Torsional levels of difluoro(ethyl)borane

Let φ be the F–B–C–C dihedral angle of difluoro(ethyl)borane (SMILES CCB(F)F). In cm⁻¹, on 2π-periodic functions,

H = −(d/dφ)F(d/dφ) + V, F = 1.16 + 0.1 cos 2φ,
V = 144 − 138 cos 2φ − 9 cos 4φ + 3 cos 6φ.

V was fitted to MP2/def2-TZVP energies along a relaxed scan (rms error under 0.5 cm⁻¹ before rounding), and F to the inverse reduced moment of inertia; the rounded numbers define H. Let E₀ < E₁ < … be the levels whose states are even in φ and have period π. Bound the ground level E₀ and the spacings above it, and find what they prove about the shape of difluoro(ethyl)borane. All claims are about this model, not about experiment.

Bounds, including derived ones, the tabulated min U and any figure marked "at least" or "at most", are rounded outwards (lower ones down, upper ones up). Percentages come from the printed numbers.

Between 0° and 90°, V peaks at 90° (270.0). The well at 0° has V = 0.000 and V″ = 588.000, so its harmonic quantum is √(2·1.26000·588.000) = 38.494 and its harmonic ground level 19.247.

For any S(φ), Barta's inequality with exp S gives E₀ ≥ min U, where U = V − (FS′)′ − FS′². A cosine series S makes U a polynomial in cos 2φ, whose minimum is checked by Sturm's theorem.

S = 3.7 cos 2φ gives U ≈ 112.239 − 122.201 cos 2φ + 24.241 cos 4φ + 4.369 cos 6φ, with the minimum 18.151 at 11°.

S = 5.0346 cos 2φ − 0.32 cos 4φ gives a U with the minima 18.9232 at 0° and 18.9228 at 17°.

S = 5.45129 cos 2φ − 0.48751 cos 4φ + 0.028917 cos 6φ gives a U with the minima 18.95644 at 7° and 18.95656 at 23°.

cosines in S | best min U found | distance to the upper bound 18.960997, relative to the zero-point energy 19.0 | time
1 | 18.15 | 4.3% | 90 ms
2 | 18.922 | 0.21% | 100 ms
3 | 18.9564 | 0.024% | 200 ms
4 | 18.96035 | 0.0034% | 200 ms

Excited levels need another argument. Keep cos mφ for even m ≤ M. Within the omitted waves H ≥ 1.06m², and only the first 3 of them couple back, so a finite matrix bounds every level from below. That floor passes E₁ only from m ≈ √(93.02/1.06) = 9.4. The upper ends are Ritz values, and the results after this table use M = 20.

M | E₀ | E₁ | time
8 | [18.61, 19.12] | [63, 100] | 7 ms
12 | [18.96063, 18.96140] | [92.88, 93.10] | 6 ms
16 | [18.960996, 18.960997] | [93.016542, 93.016616] | 8 ms
20 | [18.960996, 18.960997] | [93.016573, 93.016574] | 10 ms

In this table Barta's bound with 4 cosines is passed at M = 12. The lowest harmonic level, 19.247, is too high by at least 0.28.

With E₁ in [93.016573, 93.016574], the spacing E₁ − E₀ is 74.055 to 74.056. The same truncation works in the other sectors, where the bounds are subtracted before rounding. Among sin mφ with even m, the lowest level is 37.626 to 37.627 above E₀. Among cos mφ with odd m, the lowest level is at most 6×10⁻¹⁰ above E₀. Among sin mφ with odd m, the lowest level is 37.626 to 37.627 above E₀. E₀ is about 251.0 below the lowest peak, at 90°.

Gaps and ratios use the printed bounds unless stated. Intermediate decimals and uncertified values are each rounded from full precision.